Spectral gap of a quantum graph with 13 vertices and 21 wires

The wires are CJ, EF, EG, HM, IL of length 1; AB, AL, BC, CK, DF, DK, FH, FI, HJ, IK of length 2; AD, BG, CE, DG, FL, JK of length 3. The Hamiltonian is −d²/dx², with ψ continuous and outgoing slopes that add up to zero at each vertex, so λ₁ = 0. Bound the gap λ₂. How far does it fall when a wire is cut at its midpoint?

Bounds are rounded outwards (lower ones down, upper ones up). Percentages and ratios come from the printed bounds.

Cutting HM disconnects the graph, so rearrangement compares it only with an interval of the same length 43 (Nicaise): λ₂ ≥ π²/1849 ≥ 0.00533.

From above, take ψ linear on each wire, with A = −7, B = −4, C = 4, D = −3, E = −1, F = 0, G = −3, H = 10, I = −2, J = 8, K = 3, L = −4, M = 11.

wire | ℓ | ∫ψ′² | ∫ψ | ∫ψ²
AB | 2 | 9/2 | −11 | 62
AD | 3 | 16/3 | −15 | 79
AL | 2 | 9/2 | −11 | 62
BC | 2 | 32 | 0 | 32/3
BG | 3 | 1/3 | −21/2 | 37
CE | 3 | 25/3 | 9/2 | 13
CJ | 1 | 16 | 6 | 112/3
CK | 2 | 1/2 | 7 | 74/3
DF | 2 | 9/2 | −3 | 6
DG | 3 | 0 | −9 | 27
DK | 2 | 18 | 0 | 6
EF | 1 | 1 | −1/2 | 1/3
EG | 1 | 4 | −2 | 13/3
FH | 2 | 50 | 10 | 200/3
FI | 2 | 2 | −2 | 8/3
FL | 3 | 16/3 | −6 | 16
HJ | 2 | 2 | 18 | 488/3
HM | 1 | 1 | 21/2 | 331/3
IK | 2 | 25/2 | 1 | 14/3
IL | 1 | 4 | −3 | 28/3
JK | 3 | 25/3 | 33/2 | 97
all | 43 | 1105/6 | 1/2 | 2516/3

With its mean removed, λ₂ ≤ (1105/6)/(2516/3 − (1/2)²/43) = 95030/432749 ≤ 0.2196.

On all such functions, ∫ψ′² − 0.21∫ψ² has the diagonal (0.8433, 0.8433, 1.773, 0.9667, 1.983, 2.133, 1.177, 1.65, 1.65, 1.413, 1.203, 1.413, 0.93) and the off-diagonals −1.035 for ℓ = 1, −0.57 for ℓ = 2 and −0.4383 for ℓ = 3. Of its pivots 0.843, 0.458, 1.06, 0.420, 1.75, 0.477, −14.7, 1.51, 1.50, 0.772, 0.892, 0.511, 0.051, one is negative, so these functions' gap exceeds 0.21. The rest of a general ψ vanishes at the vertices, adds its energy without a cross term, and costs at least π²/9. By Cauchy–Schwarz, 1/λ₂ ≤ 1/0.21 + 9/π², so λ₂ ≥ 0.1762. Dividing the wires into equal elements, the same two arguments give:

length | nodes | lower | upper | width/upper | time
1 | 35 | 0.1989 | 0.2031 | 2.1% | 2 ms
1/2 | 78 | 0.1995 | 0.2006 | 0.55% | 4 ms
1/4 | 164 | 0.19967 | 0.19994 | 0.14% | 20 ms
1/8 | 336 | 0.199711 | 0.199775 | 0.032% | 80 ms

On a wire of length ℓ, a solution of energy k² is fixed by its end values, which allows an exact count. The number of levels below k² is Σ⌊kℓ/π⌋ plus the number of negative Gaussian pivots of the vertex matrix with diagonal Σ cot kℓ and off-diagonals −1/sin kℓ.

Here every kℓ is below π, so only the pivots count.

k | pivots, A to M | count
0.4469 | 1.84, 0.948, 2.19, 0.535, 3.54, −1.61, 52.5, 3.35, 3.32, 1.60, 1.65, 0.971, 6.8×10⁻⁵ | 1
0.44691 | 1.84, 0.948, 2.19, 0.535, 3.54, −1.61, 52.3, 3.35, 3.32, 1.60, 1.65, 0.971, −0.00012 | 2

The count alone gives 0.1997196 ≤ λ₂ ≤ 0.1997286, and its lower bound is 37 times the first one.

A cut only removes a constraint, so it cannot raise λ₂. The same count is repeated for each wire that lies on a loop.

cut | trial ψ at its vertices | new λ₂ ≥ | new λ₂ ≤ | change of midpoint
FH | 0, 10 | 0.094187 | 0.094188 | −53%
BC | −4, 4 | 0.11829 | 0.11830 | −41%
DK | −3, 3 | 0.14027 | 0.14028 | −30%
CE | 4, −1 | 0.16413 | 0.16415 | −18%
IK | −2, 3 | 0.14494 | 0.14495 | −27%
JK | 8, 3 | 0.17121 | 0.17122 | −14%
AD | −7, −3 | 0.15853 | 0.15854 | −21%
CJ | 4, 8 | 0.13197 | 0.13198 | −34%
FL | 0, −4 | 0.17779 | 0.17780 | −11%
AB | −7, −4 | 0.12907 | 0.12908 | −35%
AL | −7, −4 | 0.13559 | 0.13560 | −32%
DF | −3, 0 | 0.16983 | 0.16984 | −15%
EG | −1, −3 | 0.13774 | 0.13775 | −31%
FI | 0, −2 | 0.19216 | 0.19217 | −3.8%
HJ | 10, 8 | 0.12574 | 0.12575 | −37%
IL | −2, −4 | 0.15839 | 0.15840 | −21%
BG | −4, −3 | 0.16931 | 0.16932 | −15%
CK | 4, 3 | 0.18759 | 0.18760 | −6.1%
EF | −1, 0 | 0.13533 | 0.13534 | −32%
DG | −3, −3 | 0.18074 | 0.18075 | −9.5%

Among these, the largest fall is 53%, for FH.